Casimir bounds for Cr₆Ni as a triangulated polyhedron with 7 vertices

Sites 1, 2, 3, 5, 6, 7 are Cr³⁺ (s = 3/2); site 4 is Ni²⁺ (s = 1). H = Σ J Sᵢ·Sⱼ over 15 bonds (model values, cm⁻¹):
J = 16 on 1–4, 2–4, 3–4, 4–5, 4–6, 4–7
J = 6 on 1–2, 1–6, 2–3, 2–6, 2–7, 3–7, 5–6, 5–7, 6–7
Bound E₀, the lowest of its 12,288 energies, by splitting H into solvable pieces.

Bounds are rounded outwards (lower ones down, upper ones up). Gaps, the slack and its shares come from the printed numbers.

If H is a sum of pieces, E₀ is at least the sum of their lowest eigenvalues. S(A) sums the spins on the sites A, so S(A)² = Σ s(s+1) + 2Σ Sᵢ·Sⱼ. Two such spins of sizes a and b, coupled to c (written a ⊗ b → c), have S(A)·S(B) = [c(c+1) − a(a+1) − b(b+1)]/2. Images are under the 6 symmetries generated by (2 6)(3 5) and (1 3)(6 7).

Minimizing each bond, E₀ ≥ −9×6×(3/2)×(3/2 + 1) − 6×16×1×(3/2 + 1) = −442.5. That would need S₂·S(1,3,4,6,7) = −4×3.75 − 2.5 = −17.5, below its minimum −12.

A star is a site with some of its neighbours. A linear program shares the couplings among stars:
  13 S₄·S(1,2,3,5,6,7) ≥ −13×1×(9 + 1) = −130
  3 S₂·S(1,3,4,6,7) ≥ −3×(3/2)×(7 + 1) = −36; likewise S₆·S(1,2,4,5,7) and S₇·S(2…6)
  3 S₁·S(2,4,6) ≥ −3×(3/2)×(4 + 1) = −22.5; likewise S₃·S(2,4,7) and S₅·S(4,6,7)
Pairs in several pieces get their full J: 2×3 = 6 on 1–2, 2–6; 13 + 3 = 16 on 1–4, 2–4 (and pairs equivalent by symmetry). So E₀ ≥ −130 − 3×36 − 3×22.5 = −305.5. No weights do better: ⟨Sᵢ·Sⱼ⟩ = −35/12 on 1–2, 1–6, 2–3, 3–7, 5–6, 5–7; −5/3 on 1–4, 2–4, 3–4, 4–5, 4–6, 4–7; −2.25 on 2–6, 2–7, 6–7 obeys all such inequalities at this energy. But it makes S(1,2,4,6)² = 13.25 + 2×(−2×35/12 − 3×5/3 − 2.25) = −155/12, below its minimum 0.75.

Adding triangles and tetrahedra:
  S₄·S(1,2,3,5,6,7) ≥ −1×(9 + 1) = −10
  3 S₄·S(1,2,3,5) ≥ −3×1×(6 + 1) = −21; likewise S₄·S(1,3,5,6) and S₄·S(1,3,5,7)
  3 S(1,2,4,6)² ≥ 3×(1/2)×(3/2) = 2.25; likewise S(2,3,4,7)² and S(4,5,6,7)²
Pairs in several pieces get their full J: 6 + 3×3 + 1 = 16 on 1–4; 2×6 + 3 + 1 = 16 on 2–4 (and pairs equivalent by symmetry). Subtract the squares' s(s+1) terms, 9×2 + 27×3.75 = 119.25. So E₀ ≥ −10 − 3×21 + 3×2.25 − 119.25 = −185.5. Bicliques such as S(2,4)·S(1,3,6,7) gain nothing.

S(A)², S(B)² and S(A)·S(B) commute, so mixed pieces are solvable too, bonded or not:
  (19/20) S(1,3,5)·S(2,4,6,7) + (3/20) S(1,3,5)² + (9/8) S(2,4,6,7)² is least at 9/2 ⊗ 3/2 → 3: (19/20)×(−33/4) + (3/20)×(99/4) + (9/8)×(15/4) = 3/32
  (72/5) S₄·S(1,2,3,5,6,7) + (9/5) S(1,2,3,5,6,7)² is least at 1 ⊗ 4 → 3: (72/5)×(−5) + (9/5)×20 = −36
  −(39/20) S₁·S(3,7) + (29/40) S(3,7)² is least at 3/2 ⊗ 2 → 7/2: −(39/20)×3 + (29/40)×6 = −3/2 [6 images]
  −(13/20) S₂·S(4,5) + (13/40) S(4,5)² is least at 3/2 ⊗ 3/2 → 3: −(13/20)×(9/4) + (13/40)×(15/4) = −39/160 [3 images]
  (3/40) S(2,6,7)² ≥ (3/40)×(1/2)×(3/2) = 9/160
Pairs in several pieces get their full J: 18/5 + 29/20 + 19/20 = 6 on 1–2; 18/5 + 3/10 − 2×39/20 = 0 on 1–3; 72/5 + 19/20 + 13/20 = 16 on 1–4; 18/5 + 19/20 − 13/20 − 2×39/20 = 0 on 1–7; 72/5 + 9/4 − 13/20 = 16 on 2–4; 18/5 + 9/4 + 3/20 = 6 on 2–6 (and pairs equivalent by symmetry). Subtract the squares' s(s+1) terms, (981/40)×(15/4) + (21/10)×2 = 15387/160. So E₀ ≥ 3/32 − 36 − 6×3/2 − 3×39/160 + 9/160 − 15387/160 = −567/4.

Any state's mean energy bounds E₀ from above. A collinear state with 2, 4, 5 down frustrates 1–6, 2–4, 3–7, 4–5, 6–7 and gives −4×24 − 6×13.5 + 3×13.5 + 2×24 = −88.5. In a coupled state Sᵢ acts as gᵢS(A) (projection theorem), with g = 1 at first. Joining A to B adds the energy K times the product S(A)·S(B), where K = Σ J gᵢgⱼ over the bonds between them:
  Align S(1,5) to 3: g = 1/2.
  Align S(2,7) to 3: g = 1/2, inner bonds 6×2.25 = 13.5.
  S(2,7) with S₆, 3 ⊗ 3/2 → 3/2: product (3.75 − 12 − 3.75)/2 = −6, K = 2×6×(1/2) = 6, energy −36; g scales by (12 − 6)/3.75 = 8/5 and −3/5.
  S(2,6,7) with S₃, 3/2 ⊗ 3/2 → 1: product (2 − 3.75 − 3.75)/2 = −2.75, K = 2×6×(4/5) = 9.6, energy −26.4; g scales by 1/2 and 1/2.
  S(1,5) with S(2,3,6,7), 3 ⊗ 1 → 4: product (20 − 12 − 2)/2 = 3, K = 2×6×(2/5)×(1/2) + 2×6×(−3/10)×(1/2) = 0.6, energy 1.8; g scales by (12 + 3)/20 = 3/4 and 1/4.
  S(1,2,3,5,6,7) with S₄, 4 ⊗ 1 → 3: product (12 − 20 − 2)/2 = −5, K = 2×16×(3/8) + 2×16×(1/10) + 16×(1/8) + 16×(−3/40) = 16, energy −80.
So E₀ ≤ 13.5 − 36 − 26.4 + 1.8 − 80 = −127.1, with S = 3.

method | certified E₀ | relative gap to −133.76
15 bonds | ≥ −442.50 | 231%
+ 147 stars | ≥ −305.50 | 128%
+ 17 triangles and tetrahedra | ≥ −185.50 | 39%
+ 45 bicliques | ≥ −185.50 | 39%
12 pieces as above | ≥ −141.75 | 6.0%
best mixed pieces found (<0.1 s) | ≥ −141.67 | 5.9%
SDP, ⟨O†O⟩ ≥ 0 for O linear in the spins (6 moments, <0.1 s) | ≥ −181.84 | 36%
SDP, O quadratic (56 moments, <0.1 s) | ≥ −137.68 | 2.9%
collinear | ≤ −88.50 | 34%
coupled | ≤ −127.10 | 5.0%
diagonalization (blocks ≤ 336, 0.1 s) | −133.77 to −133.76 | 0

Uncertified ⟨Sᵢ·Sⱼ⟩, averaged over images, in one of the degenerate ground states (coupled state in brackets): −0.71 (−0.68) on 1–2, −1.59 (−1.46) on 1–4, −0.08 (−0.21) on 2–4, −1.57 (−1.25) on 2–6. The last split's slack, −133.76 + 141.75 = 7.99, divides among its pieces by how far their means in that state (from unrounded correlations) exceed their minima:
piece | mean | minimum | share with images
−1.95 S₁·S(3,7) + 0.725 S(3,7)² | −0.60 | −1.5 | 68%
0.95 S(1,3,5)·S(2,4,6,7) + 0.15 S(1,3,5)² + 1.125 S(2,4,6,7)² | 1.4 | 3/32 | 16%
−0.65 S₂·S(4,5) + 0.325 S(4,5)² | 0.16 | −39/160 | 15%
0.075 S(2,6,7)² | 0.137 | 9/160 | 1%
14.4 S₄·S(1,2,3,5,6,7) + 1.8 S(1,2,3,5,6,7)² | −36 | −36 | 0%

Diagonalization finds S = 3 for the ground state. It puts other total spins, led by 2, above −133.63, so at least 0.13 cm⁻¹ higher.